A waveguide of width 3 with one bulge

x | 0 | 1 | 4 | 6 | 8 | 14 | 16 | 22
ceiling | 3 | 1 | 3 | 1 | 4 | 3 | 1 | 3
floor | 0 | 0 | 0 | 0 | 0 | 0 | 0 | 0

Two hard walls run straight between these heights, and level beyond them. Bound the eigenvalues λₙ of −∇² below the continuum.

Bounds are rounded outwards (lower ones down, upper ones up). Gaps and percentages come from the printed numbers.

The continuum's edge is π²/9 = 1.096623. A cross-section of width w costs at least V = π²/w², so the lowest level of −f″ + Vf is a lower bound. Trial states f(x) times the local transverse ground state instead see W = V + (π²(a² + ab + b²)/3 + (a − b)²/4)/w², where a and b are the floor's and ceiling's slopes. So every level of −f″ + Wf is an upper bound (Born–Huang).

x | w | a, b | Ww²
0 to 1 | 3 to 1 | 0, −2 | 7π²/3 + 1 = 24.03
1 to 4 | 1 to 3 | 0, 2/3 | 31π²/27 + 1/9 = 11.44
4 to 6 | 3 to 1 | 0, −1 | 4π²/3 + 1/4 = 13.41
6 to 8 | 1 to 4 | 0, 3/2 | 7π²/4 + 9/16 = 17.83
8 to 14 | 4 to 3 | 0, −1/6 | 109π²/108 + 1/144 = 9.968
14 to 16 | 3 to 1 | 0, −1 | 4π²/3 + 1/4 = 13.41
16 to 22 | 1 to 3 | 0, 1/3 | 28π²/27 + 1/36 = 10.26

At the energy edge − κ², the solution that decays on the left starts with f′/f = κ. By Sturm, a level lies lower exactly if f has a node or ends with f′/f < −κ. In unit steps, integrate with each step's least V at κ = 0.51, and with its largest W at κ = 0.25. The integration carries unrounded values.

to x | w there | least V | f′/f | largest W | f′/f
1 | 1 | 1.097 | 0.510 | 24.029 | 4.8
2 | 5/3 | 3.553 | 1.585 | 11.443 | 3.228
3 | 7/3 | 1.813 | 1.054 | 4.119 | 1.788
4 | 3 | 1.097 | 0.656 | 2.102 | 1.106
5 | 2 | 1.097 | 0.558 | 3.352 | 1.500
6 | 1 | 2.467 | 1.202 | 13.409 | 3.515
7 | 5/2 | 1.579 | 0.914 | 17.834 | 4.1
8 | 4 | 0.617 | 0.340 | 2.853 | 1.444
9 | 23/6 | 0.617 | 0.075 | 0.678 | 0.393
10 | 11/3 | 0.672 | −0.092 | 0.741 | 0.047
11 | 7/2 | 0.734 | −0.219 | 0.814 | −0.182
12 | 10/3 | 0.806 | −0.321 | 0.897 | −0.402
13 | 19/6 | 0.888 | −0.394 | 0.994 | −0.746
14 | 3 | 0.984 | −0.406 | 1.108 | −2.484
15 | 2 | 1.097 | −0.265 | 3.352 | node
16 | 1 | 2.467 | 1.007 | 13.409 | –
17 | 4/3 | 5.552 | 2.151 | 10.263 | –
18 | 5/3 | 3.553 | 1.664 | 5.773 | –
19 | 2 | 2.467 | 1.303 | 3.695 | –
20 | 7/3 | 1.813 | 1.026 | 2.566 | –
21 | 8/3 | 1.388 | 0.799 | 1.885 | –
22 | 3 | 1.097 | 0.598 | 1.443 | –

The first ends above −0.51 with no node, so no level is below 0.8365. The second has a node, so λ₁ ≤ 1.035. These and finer steps give these levels, where with V only the first is a bound:

step | levels with V | with W
1 | 0.8413 | 1.0290
1/4 | 0.8919 | 0.9708
1/32 | 0.9073 | 0.9565

Cutting off a lead 1.5 widths down with a Robin wall of coefficient κ leaves a tail that costs at least its threshold minus κ². So λₙ is at least the smaller of that and the cut region's n-th level, which finite elements bound by Lehmann–Goerisch. The same functions, with tails that decay at the rate κ, give upper bounds. Binding is the edge minus the upper bound.

n | κ | lower | upper | binding/edge | gap/binding
1 | 0.3899 | 0.944546 | 0.944547 | 13.9% | 0.00066%

Neumann cuts at x = 0 and 22 leave level 2 at or above 1.429, so exactly one level lies below the edge. Of the binding energy of λ₁, in steps of 1/32, V gives 124%, and W gives 92%.